A moment bootstrap for the spinless t–V model on the triangular lattice at n = 2/3

Spinless fermions move on an infinite two-dimensional lattice. The bond vectors, in the lattice basis, are (1,0), (0,1), (1,1). Each site has six bonds.

  H = Σ_bonds [−t T_ij + V n_i n_j],

with T_ij = c†_i c_j + h.c. and n_i = c†_i c_i. Here t = 1 and V = 4. There are n = 2/3 fermions per site, and e is the ground-state energy per site. Which families of operators raise the lower bound on e most?

Bounds on e are rounded outwards (lower ones down, upper ones up), and a tiny safety margin can shift even round values. Gaps and percentages come from the rounded bounds.

For any operators O_a, the matrix ⟨O_a† O_b⟩ is positive semidefinite. The expectation values (moments) of a ground state averaged over the symmetries of H obey this. So the least energy of all symmetric moments that do, and that have the given density, is a lower bound, which a sum of squares certifies. Sites are named by position, so 10 is the site at (1,0). The equation of motion
  [c(11), H] = −[c(00) + c(01) + c(10) + c(12) + c(21) + c(22)] + 4 [n(00) + n(01) + n(10) + n(12) + n(21) + n(22)] c(11)
suggests which O to try.

Positive density matrices on single bonds, kept throughout, give e ≥ 1.9999. At that optimum the amplitudes g = ⟨c†_i c_j⟩ around a site have Σg² = 6 × 0.3333² ≈ 0.667, above Pauli's limit ⟨n⟩(1 − ⟨n⟩) = 0.667 × 0.333 ≈ 0.222. Operators are taken from windows: those of radius 0 to 3, counted in bonds, around the sites 00 01 hold 2, 10, 24 and 44 sites. Taking as O every c_i and c†_i in the largest window gives 3.2128. With windows of radius 0, 1, 2 and 3 this bound is 1.9999, 3.1482, 3.1964 and 3.2128.

Upper bounds come from trial states. Uncorrelated sites, filled at random, have energy 16/3. A Hartree–Fock state in a tripled cell (densities that differ by up to 0.92 on equivalent sites) gives e ≤ 3.8103. Separate strips holding 8/9 of the bonds, in matrix-product states of bond dimension 50, give e ≤ 4.1103. A gap is the distance from a lower bound to 3.8103, relative to the energy 16/3 − 3.8103 ≈ 1.5230 gained over the uncorrelated sites.

Each round now tries every remaining family and keeps the best. One-site operators fill the window of radius 3, and the others that of radius 2, which has 55 bonds. Here a pair i, j is a bond; a triple i, j, k is any three connected sites; l is two bonds from i; ñ_i = n_i − ½. Adjoints are included. The 7-site ρ is the density matrix of the sites 00 01 10 11 12 21 22. A ground state also has ⟨[H, O]⟩ = 0, which is tried for number-conserving O of low degree whose equation needs no new moments. Trials above a size limit were skipped. Each entry is the rise of the rounded lower bound, in percent of the distance 0.5975 from 3.2128 to the upper bound, and 0 stands for anything under 0.05.
family | new moments at first | round 1 | round 2 | round 3 | round 4
{n_i, c†_i c_j} | 127 | 69.2 | 3.2 | 2.2 | kept
c_i c_j | 41 | 22.3 | 0 | 0 | 0
ñ_i c_j | 192 | 82.1 | 2.0 | not tried | not tried
ñ_i ñ_j | 40 | 0 | 0 | 0 | 0.5
c_i c_j c_k | 356 | 0 | 0.2 | 0.2 | 0.1
c†_i c_l | 185 | 0 | 0 | 0 | not tried
c_i c_l | 98 | 0 | 0 | 0 | 0
ñ_i c_l | 433 | 2.1 | 4.1 | kept | kept
7-site ρ | 190 | 85.3 | kept | kept | kept
⟨[H, O]⟩ = 0 | 0 | no equations | no equations | no equations | 0.1
Once {n_i, c†_i c_j} is in, the gain from ñ_i ñ_j grows from 0% to 0.5%. Most of what ñ_i c_j offered in round 1 is also supplied by 7-site ρ. Most of what {n_i, c†_i c_j} offered in round 1 is also supplied by 7-site ρ.

In the ladder each row adds to those above it. The last columns are some uncertified means at one optimum. Sums and limits use their unrounded values.
added | moments | largest matrix | seconds for this solve alone | lower bound | gap | T_ij | n_i n_j | Σg² | Pauli's limit
bonds only | 3 | 2 | <0.1 | 1.9999 | 119% | 0.667 | 0.333 | 0.667 | 0.222
c_i | 21 | 44 | <0.1 | 3.2128 | 39% | 0.262 | 0.333 | 0.103 | 0.222
7-site ρ | 211 | 44 | 0.4 | 3.7226 | 5.8% | 0.155 | 0.349 | 0.036 | 0.222
ñ_i c_l | 626 | 202 | 6 | 3.7468 | 4.2% | 0.147 | 0.349 | 0.032 | 0.222
{n_i, c†_i c_j} | 730 | 202 | 6 | 3.7597 | 3.3% | 0.148 | 0.350 | 0.033 | 0.222
ñ_i ñ_j | 834 | 210 | 8 | 3.7629 | 3.1% | 0.146 | 0.350 | 0.032 | 0.222
all the others at once | 2189 | 368 | 77 | 3.7807 | 1.9% | 0.129 | 0.347 | 0.025 | 0.222

From the bound 3.7629 after round 4, leaving out 7-site ρ costs 0.0322; {n_i, c†_i c_j} costs 0.0161; ñ_i c_l costs 0.0123; c_i costs 0.0123; ñ_i ñ_j costs 0.0032.

The gap 0.0296 of the best bound splits among the terms of H by the difference of their uncertified means:
term | coefficient per site | mean in the bound | in the best trial state | part of the gap
T_ij | −3 | 0.12907 | 0.10934 | 0.0592
n_i n_j | 12 | 0.34733 | 0.34485 | −0.0298
These approximate parts add up to 0.0294.

Result: 3.7807 ≤ e ≤ 3.8103, a gap of 1.9%.